Sturm sequences for a biaxial spin 6 in a field

A spin 6 has H = D(Sᶻ)² + bSᶻ + g[(S⁺)² + (S⁻)²]/2, in the sector of even Sᶻ. Enclose the two lowest levels E₀ and E₁ for
  (a) D = 2, b = −1, g = 2
  (b) D = −1, b = 4, g = 1
  (c) D = −2, b = −6, g = 1
  (d) D = 3, b = 8, g = 2

Bounds are rounded outwards (lower ones down, upper ones up), and square roots are rounded up. Percentages come from the rounded numbers as printed, and are rounded up.

(a) In the states with Sᶻ = 2k − 6, for k = 0 to 6, H is tridiagonal, and the squared element from k to k + 1 is cₖ = g²(k + 1)(2k + 1)(6 − k)(11 − 2k). The diagonal is d = (78, 36, 10, 0, 6, 28, 66), and c = (264, 1080, 1680, 1680, 1080, 264). With √c ≤ (16.3, 32.9, 41, 41, 32.9, 16.3), Gershgorin gives E₀ ≥ −82. Gaussian elimination writes H − E as a sum of squares, weighted by the pivots q₀ = d₀ − E and qₖ₊₁ = dₖ₊₁ − E − cₖ/qₖ. By Sylvester's law of inertia, as many are negative as there are levels below E. They are exact fractions, shown rounded:
E | pivots (rounded) | levels below E
−61 | 139.00, 95.10, 59.64, 32.83, 15.83, 20.78, 114.30 | 0
−60 | 138.00, 94.09, 58.52, 31.29, 12.31, 0.29, −791.57 | 1
−17 | 95.00, 50.22, 5.50, −288.73, 28.82, 7.52, 47.91 | 1
−16 | 94.00, 49.19, 4.04, −399.33, 26.21, 2.79, −12.63 | 2
So −61 < E₀ < −60 and −17 < E₁ < −16. E₁ − E₀ is 44 to within 2.3%.

(b) The diagonal is d = (−60, −32, −12, 0, 4, 0, −12), and c = (66, 270, 420, 420, 270, 66). With √c ≤ (8.2, 16.5, 20.5, 20.5, 16.5, 8.2), Gershgorin gives E₀ ≥ −68.2.
E | pivots (rounded) | levels below E
−62.7 | 2.70, 6.26, 7.54, 6.99, 6.57, 21.61, 47.65 | 0
−62.6 | 2.60, 5.22, −1.17, 421.60, 65.60, 58.48, 49.47 | 1
−43.1 | −16.90, 15.01, 13.11, 11.05, 9.11, 13.45, 26.19 | 1
−43 | −17.00, 14.88, 12.86, 10.33, 6.36, 0.55, −88.92 | 2
So −62.7 < E₀ < −62.6 and −43.1 < E₁ < −43. E₁ − E₀ is 19.6 to within 0.6%.

(c) The diagonal is d = (−36, −8, 4, 0, −20, −56, −108), and c = (66, 270, 420, 420, 270, 66). With √c ≤ (8.2, 16.5, 20.5, 20.5, 16.5, 8.2), Gershgorin gives E₀ ≥ −116.2.
E | pivots (rounded) | levels below E
−110 | 74.00, 101.11, 111.33, 106.23, 86.05, 50.86, 0.70 | 0
−109 | 73.00, 100.10, 110.30, 105.19, 85.01, 49.82, −0.32 | 1
−63 | 27.00, 52.56, 61.86, 56.21, 35.53, −0.60, 65.07 | 1
−62 | 26.00, 51.46, 60.75, 55.09, 34.38, −1.85, −10.41 | 2
So −110 < E₀ < −109 and −63 < E₁ < −62. E₁ − E₀ is 47 to within 2.2%.

(d) The diagonal is d = (60, 16, −4, 0, 28, 80, 156), and c = (264, 1080, 1680, 1680, 1080, 264). With √c ≤ (16.3, 32.9, 41, 41, 32.9, 16.3), Gershgorin gives E₀ ≥ −82.
E | pivots (rounded) | levels below E
−61 | 121.00, 74.82, 42.57, 21.53, 10.97, 42.57, 210.80 | 0
−60 | 120.00, 73.80, 41.37, 19.39, 1.34, −664.13, 216.40 | 1
−13 | 73.00, 25.38, −33.55, 63.08, 14.37, 17.83, 154.19 | 1
−12 | 72.00, 24.33, −36.38, 58.17, 11.12, −5.11, 219.67 | 2
So −61 < E₀ < −60 and −13 < E₁ < −12. E₁ − E₀ is 48 to within 2.1%.